The Ising ferromagnet in a field on a two-dimensional net with coordination 4, from its Lee–Yang zeros

The infinite net has sites A to E in each cell (r₁,r₂). The bonds are A–B, A–B(1,0), A–C, A–E(0,−1), B–C, B–D, C–D, C–E, D–E, D–E(−1,0) and their translates, where a bare letter means cell 0. Relative to all spins up, each bond of unlike spins has weight u = e^(−2βJ) = 1/2, and each down spin z = e^(−2βh) = 2/3. Bound p = lim (ln Z)/N per site.

Bounds are rounded outwards (lower ones down, upper ones up), and the table's gaps come from the printed numbers.

By Lee and Yang all zeros lie at z = e^(iθ), so p is the mean of g(x) = ½ ln(1/9 + (2/3)x) over x = 2 − 2cos θ in [0, 4], and g's derivatives alternate in sign. The cluster expansion p = Σ bₖzᵏ gives cₖ = ⟨cos kθ⟩ = −k bₖ, and then ⟨x⟩ = 2 − 2c₁, ⟨x²⟩ = 6 − 8c₁ + 2c₂, and so on.

A cell has five sites of coordination 4, ten bonds, three triangles and two four-rings. Expanding the density of down spins on Weitz's tree of self-avoiding walks gives:
b₁ = u⁴, so c₁ = −1/16
b₂ = 2u⁶ − (5/2)u⁸, so c₂ = −11/256
b₃ = (3/5)u⁶ + (21/5)u⁸ − (71/5)u¹⁰ + (146/15)u¹², so c₃ ≈ −0.04287
b₄ = (2/5)u⁶ + 2u⁸ + (32/5)u¹⁰ − (301/5)u¹² + (486/5)u¹⁴ − (921/20)u¹⁶, so c₄ ≈ −0.04338
b₅ = (1/5)u⁶ + (8/5)u⁸ + (24/5)u¹⁰ − (16/5)u¹² − (1048/5)u¹⁴ + (3179/5)u¹⁶ − 673u¹⁸ + (1218/5)u²⁰, so c₅ ≈ −0.03927
b₆ = (6/5)u⁸ + (33/5)u¹⁰ − (3/10)u¹² − (426/5)u¹⁴ − (5499/10)u¹⁶ + (49267/15)u¹⁸ − (59997/10)u²⁰ + (23638/5)u²² − (20774/15)u²⁴, so c₆ ≈ −0.03192
The next cₖ are about −0.0307, −0.0315, −0.0315, −0.0270, −0.0229.

For k = 0, 1, …, the moments mₖ = ⟨xᵏ⟩ begin 1, 17/8, 821/128, 109799/5120, then about 75.1929, 271.007. The means of (4 − x)xᵏ begin 15/8, 267/128, 21561/5120, 1734663/163840, then about 29.7649. These means, and the rules and series below, use the unrounded cₖ.

A Gauss, Radau or Lobatto rule replaces the spectrum by a few weighted nodes with the same moments up to order K, fixing none, one or both ends of x's range as nodes. The others are the roots of a polynomial that is orthogonal under the weight which vanishes at those ends. The rule integrates a Hermite interpolant of g, whose remainder has one sign, so rules with a node at 0 give lower bounds and the others upper bounds.
K = 1: Lobatto gives (15/32) g(0) + (17/32) g(4) ≈ −0.515 + 0.271, so p ≥ −0.244.
   Gauss gives g(17/8), so p ≤ 0.212.
K = 2: Radau gives (243/821) g(0) + (578/821) g(821/272) ≈ −0.3252 + 0.2651, so p ≥ −0.061.
   Radau gives (50/77) g(89/80) + (27/77) g(4) ≈ −0.0517 + 0.1791, so p ≤ 0.128.
K = 3: Lobatto gives 0.21044 g(0) + 0.52153 g(2.0188) + 0.2680 g(4) ≈ −0.2312 + 0.0981 + 0.1369, so p ≥ 0.003.
   Gauss, from the roots of 1920x² − 7904x + 4481, gives 0.4758 g(0.6789) + 0.5242 g(3.438) ≈ −0.136 + 0.230, so p ≤ 0.094.
K = 4: Radau, from the roots of 5735680x² − 28783600x + 28996461, gives 0.1593 g(0) + 0.4133 g(1.395) + 0.4274 g(3.623) ≈ −0.175 + 0.008 + 0.198, so p ≥ 0.031.
   Radau, from the roots of 1529600x² − 4775760x + 1877647, gives 0.3730 g(0.4613) + 0.4145 g(2.661) + 0.2125 g(4) ≈ −0.162 + 0.131 + 0.109, so p ≤ 0.078.

Gaps are relative to the last row's midpoint, p ≈ 0.0596, and K = 9 is skipped.
K | p ≥ | p ≤ | gap/p
5 | 0.044 | 0.070 | 44%
6 | 0.051 | 0.066 | 25%
7 | 0.0548 | 0.0629 | 14%
8 | 0.0568 | 0.0616 | 8.1%
10 | 0.0587 | 0.0604 | 2.9%
11 | 0.05909 | 0.06010 | 1.7%
These rules and 11 exact moments took 3 s. Up to K = 2 the lower rules don't beat the trivial p ≥ 0. The cluster expansion begins 1/24 + 11/1152 + 439/103680 + 2843/1327104 ≈ 0.05759. Over a range of z, until the bounds grow wide, K = 8 gives:
z | p ≥ | p ≤
1/10 | 0.006480 | 0.006481
1/4 | 0.017242 | 0.017244
1/2 | 0.03925 | 0.03964
2/3 | 0.0568 | 0.0616
3/4 | 0.064 | 0.078

The magnetization is M = ⟨(5/9)/(1/9 + (2/3)x)⟩. That function's derivatives have the opposite signs, so the K = 11 rules swap sides and give 0.801 ≤ M ≤ 0.825. Using only |cₖ| ≤ 1 beyond order 11 would leave a gap of 0.0034 in p, 3.4 times the one in the row K = 11.